A ladder of bounds on the lowest ¹Σ⁺, ³Σ⁺ and ³Π levels of Li₂H⁵⁺ (line with spacings R and 2R, R = 1 bohr)

Two electrons move in the continuum around fixed nuclei: H, Li(1) and Li(2) lie on a line in that order, with spacings R and 2R, where R = 1. In atomic units Ĥ = h₁ + h₂ + 1/r₁₂, with h = −∇²/2 − 1/r_H − 3/r_Li(1) − 3/r_Li(2). Energies omit the nuclear repulsion, 3/1 + 9/2 + 3/3 = 8.5. The point group is C∞v, of whose rotations about the z axis only multiples of 45° are used to sort the states. In each of the sectors ¹Σ⁺ (totally symmetric), ³Σ⁺ and ³Π (transforming like x), the levels are E₀ ≤ E₁ ≤ …, with each multiplet counted once. Enclose E₀.

Bounds are rounded outwards (lower ones and ρ down, upper ones up). Percentage gaps come from the printed numbers.

The simplest bound unites the centres. With the hydrogen-like g_A = −∇²/2 − 7/r_A, h = (1/7)g_H + (3/7)g_Li(1) + (3/7)g_Li(2), so dropping the repulsion and filling each g's shells gives at least −49 for singlets (1s²) and −30.625 for triplets (1s 2s). The states of h below −1.27 are counted by the eigenvalues above 1 of its Birman–Schwinger kernel. Expanding that in 1950 Sturmians, with a bound on the rest, shows that eigenvalue number 26 is at most 0.974, so there are only 25: 9×σ + 5×π + 2×δ + φ. Gaussian orbitals |i⟩ approximate those, and 4×σ + 2×π more allow for correlation. Bounds on their residuals prove h ≥ Σ eᵢ|i⟩⟨i| − 1.27(1 − P), where P projects on all 33. These are the main ones used below, with their radius about the centre of charge, their mean inverse distance from each kind of centre (which shows where they sit) and their e:

orbital | √⟨r²⟩ | ⟨1/r_H⟩ | ⟨1/r_Li(1)⟩ | ⟨1/r_Li(2)⟩ | e
1σ | 0.926 | 1.00 | 2.96 | 0.53 | −7.011
2σ | 1.36 | 0.36 | 0.57 | 2.95 | −6.342
3σ | 1.50 | 1.15 | 0.97 | 0.67 | −3.569
1π | 1.51 | 0.59 | 0.84 | 0.58 | −3.200
4σ | 1.8 | 0.83 | 1.05 | 0.59 | −3.063
2π | 1.9 | 0.51 | 0.61 | 0.73 | −2.557

¹Σ⁺ has 13·14/2 (σ⊗σ) + 7·8/2 (π⊗π) + 2·3/2 (δ⊗δ) + 1·2/2 (φ⊗φ) = 123 configurations. ³Σ⁺ has 13·12/2 (σ⊗σ) + 7·6/2 (π⊗π) + 2·1/2 (δ⊗δ) = 100 configurations. ³Π has 13·7 (σ⊗π) + 7·2 (π⊗δ) + 2·1 (δ⊗φ) = 107 configurations. Without repulsion a configuration has its bare energy, the sum of its e. A state with an electron outside P is only known to lie above −7.011 − 1.27 = −8.281, a ceiling on every bound from these orbitals. Bazley's projection restores part of the repulsion: by Cauchy–Schwarz, 1/r₁₂ is at least the operator that is (Q r₁₂ Q)⁻¹ on a set Q of configurations and 0 elsewhere, so that replacement lowers every level.

Alone in Q, a configuration is lifted by 1/⟨r₁₂⟩, which is less than its true ⟨1/r₁₂⟩, while the others stay at their bare energies. The lowest few are:

sector | configuration | bare | ⟨r₁₂⟩ | bare + 1/⟨r₁₂⟩ | ⟨1/r₁₂⟩
¹Σ⁺ | (1σ)² | −7.011 − 7.011 = −14.022 | 0.7622 | −12.71 | 1.84
¹Σ⁺ | 1σ 2σ | −7.011 − 6.342 = −13.353 | 1.984 | −12.85 | 0.604
¹Σ⁺ | (2σ)² | −6.342 − 6.342 = −12.684 | 0.7849 | −11.41 | 1.82
¹Σ⁺ | 1σ 3σ | −7.011 − 3.569 = −10.580 | 1.282 | −9.80 | 1.03
³Σ⁺ | 1σ 2σ | −7.011 − 6.342 = −13.353 | 2.074 | −12.87 | 0.511
³Σ⁺ | 1σ 3σ | −7.011 − 3.569 = −10.580 | 1.428 | −9.88 | 0.830
³Σ⁺ | 1σ 4σ | −7.011 − 3.063 = −10.074 | 1.653 | −9.47 | 0.706
³Σ⁺ | 2σ 3σ | −6.342 − 3.569 = −9.911 | 2.214 | −9.46 | 0.570
³Π | 1σ 1π | −7.011 − 3.200 = −10.211 | 1.610 | −9.59 | 0.742
³Π | 1σ 2π | −7.011 − 2.557 = −9.568 | 2.096 | −9.09 | 0.574
³Π | 2σ 1π | −6.342 − 3.200 = −9.542 | 2.045 | −9.05 | 0.567
³Π | 2σ 2π | −6.342 − 2.557 = −8.899 | 1.959 | −8.39 | 0.651

With Q made of all configurations of the lowest orbitals (32 s in all), each sector's first two levels are bounded as follows:

orbitals | size of Q in ¹Σ⁺ | E₀ ≥ | E₁ ≥ | size of Q in ³Σ⁺ | E₀ ≥ | E₁ ≥ | size of Q in ³Π | E₀ ≥ | E₁ ≥
1 | 1 | −13.353 | −12.710 | 0 | −13.353 | −10.580 | 0 | −10.211 | −9.568
2 | 3 | −12.921 | −12.574 | 1 | −12.871 | −10.580 | 0 | −10.211 | −9.568
3 | 6 | −12.911 | −12.567 | 3 | −12.861 | −10.074 | 0 | −10.211 | −9.568
5 | 7 | −12.910 | −12.564 | 3 | −12.861 | −10.074 | 3 | −9.590 | −9.568
8 | 13 | −12.907 | −12.504 | 7 | −12.860 | −9.865 | 8 | −9.581 | −9.075
12 | 25 | −12.904 | −12.501 | 16 | −12.856 | −9.863 | 14 | −9.579 | −9.073
18 | 47 | −12.901 | −12.486 | 34 | −12.855 | −9.843 | 36 | −9.564 | −9.066
25 | 64 | −12.901 | −12.483 | 47 | −12.854 | −9.842 | 57 | −9.563 | −9.058
29 | 91 | −12.896 | −12.453 | 71 | −12.852 | −9.819 | 80 | −9.553 | −9.055
33 | 123 | −12.888 | −12.376 | 100 | −12.849 | −9.813 | 107 | −9.547 | −9.049

For a normalized ψ of K symmetrized correlated Gaussians, λ = ⟨Ĥ⟩ is an upper bound and r = (Ĥ − λ)ψ is the residual. If λ < ρ ≤ E₁, then (Ĥ − E₀)(Ĥ − ρ) ≥ 0, which gives Temple's E₀ ≥ λ − ‖r‖²/(ρ − λ). Even with half its kinetic energy, h is certified to stay above −13.1. So with T the electrons' kinetic energy and any s > 0, Ĥ + c ≥ (T + s)/2 for c = 26.2 + s/2. Dividing the product by Ĥ + c discounts the residual's short wavelengths, and gives the weighted bound E₀ ≥ λ − μ(ρ + c)/(ρ − λ) for a certified μ ≥ 2⟨r|(T + s)⁻¹|r⟩. Both norms are rounded up far enough to cover the rounding of λ.

¹Σ⁺ has ρ = −12.376, s = 5 and c = 28.7:

K | λ | ‖r‖² | μ | Temple's bound | weighted bound | seconds
4 | −12.199 | 26.2 | 0.252 | no bound | no bound | 0.2
8 | −12.810 | 27.4 | 0.119 | −76.0 | −17.286 | 0.5
16 | −12.863 | 16.4 | 0.0288 | −46.6 | −13.829 | 1.1
32 | −12.874 | 8.81 | 0.00622 | −30.6 | −13.078 | 2.2
64 | −12.8767 | 3.37 | 0.000662 | −19.61 | −12.8983 | 5.1
128 | −12.87695 | 1.41 | 5.99×10⁻⁵ | −15.70 | −12.87891 | 15
256 | −12.876977 | 0.458 | 4.87×10⁻⁶ | −13.792 | −12.877136 | 51

In the last row ρ − λ = 0.500977, so the weighted bound subtracts 4.87×10⁻⁶·16.324/0.500977 ≤ 0.000159.

³Σ⁺ has ρ = −9.813, s = 5 and c = 28.7:

K | λ | ‖r‖² | μ | Temple's bound | weighted bound | seconds
4 | −12.643 | 39.8 | 0.377 | −26.8 | −15.160 | 0.2
8 | −12.805 | 22.4 | 0.0700 | −20.30 | −13.247 | 0.4
16 | −12.8376 | 14.6 | 0.0152 | −17.67 | −12.9326 | 1.0
32 | −12.8432 | 5.45 | 0.00189 | −14.65 | −12.8550 | 2.1
64 | −12.84397 | 2.32 | 0.000200 | −13.610 | −12.84522 | 5.3
128 | −12.844049 | 1.04 | 1.76×10⁻⁵ | −13.188 | −12.844159 | 15
256 | −12.8440555 | 0.400 | 2.19×10⁻⁶ | −12.977 | −12.8440692 | 52

In the last row ρ − λ = 3.0310555, so the weighted bound subtracts 2.19×10⁻⁶·18.887/3.0310555 ≤ 0.0000137.

³Π has ρ = −9.049, s = 5 and c = 28.7 (its Gaussians also reach ³Φ, which Bazley's bound puts above −8.281):

K | λ | ‖r‖² | μ | Temple's bound | weighted bound | seconds
4 | −9.397 | 16.3 | 0.137 | −56.3 | −17.134 | 0.3
8 | −9.482 | 12.3 | 0.0698 | −37.9 | −12.650 | 0.7
16 | −9.519 | 6.24 | 0.0216 | −22.8 | −10.423 | 1.6
32 | −9.529 | 3.85 | 0.00492 | −17.55 | −9.731 | 3.3
64 | −9.5314 | 2.05 | 0.000917 | −13.79 | −9.5688 | 7.8
128 | −9.53180 | 0.831 | 0.000182 | −11.26 | −9.53921 | 22
256 | −9.53186 | 0.377 | 5.06×10⁻⁵ | −10.313 | −9.53392 | 67

In the last row ρ − λ = 0.48286, so the weighted bound subtracts 5.06×10⁻⁵·19.651/0.48286 ≤ 0.00206.

Here are the lower bounds together. In brackets is each one's gap to the best upper bound, relative to the ionization energy (the ion's ground energy, from a separate trial function, less this level's upper bound: −7.009 + 12.876 = 5.867 for ¹Σ⁺, −7.009 + 12.844 = 5.835 for ³Σ⁺, −7.009 + 9.531 = 2.522 for ³Π).

method | ¹Σ⁺ | ³Σ⁺ | ³Π
united centres | −49 (616%) | −30.625 (305%) | −30.625 (836%)
bare | −14.022 (20%) | −13.353 (8.7%) | −10.211 (27%)
Bazley, one configuration | −13.353 (8.1%) | −12.871 (0.46%) | −9.590 (2.3%)
Bazley, 33 orbitals | −12.888 (0.19%) | −12.849 (0.085%) | −9.547 (0.60%)
Temple | −13.792 (16%) | −12.977 (2.3%) | −10.313 (31%)
weighted | −12.877136 (0.0027%) | −12.8440692 (0.00023%) | −9.53392 (0.082%)
E₀ ∈ | [−12.877136, −12.876977] | [−12.8440692, −12.8440555] | [−9.53392, −9.53186]

³Σ⁺ − ¹Σ⁺ is in [0.0329078, 0.0330805], and the first row whose bound on ³Σ⁺ proves that order is "Bazley, one configuration". ³Π − ¹Σ⁺ is in [3.343057, 3.345276], and the first row whose bound on ³Π proves that order is "bare". Adding 8.5 for the centres puts ¹Σ⁺ above −4.378, at least 4.622 above separated ground-state Li²⁺ + Li²⁺ + H⁺ (−9/2 − 9/2 = −9). Adding 8.5 for the centres puts ³Σ⁺ above −4.345, at least 4.655 above separated ground-state Li²⁺ + Li²⁺ + H⁺. The lowest triplet is ³Σ⁺, as the same methods give ³Π ≥ −9.53392, ³Δ ≥ −8.547 and at least −8.281 in every other sector. The last trial functions have these means, which are not bounds (Σ runs over the electrons, and equivalent centres are averaged):

state | kinetic energy | r₁₂ | 1/r₁₂ | Σ1/r_H | Σ1/r_Li(1) | Σ1/r_Li(2)
¹Σ⁺ | 8.741 | 2.03 | 0.552 | 1.388 | 3.567 | 3.360
³Σ⁺ | 9.037 | 2.10 | 0.502 | 1.372 | 3.516 | 3.488
³Π | 5.728 | 1.91 | 0.614 | 1.488 | 3.582 | 1.214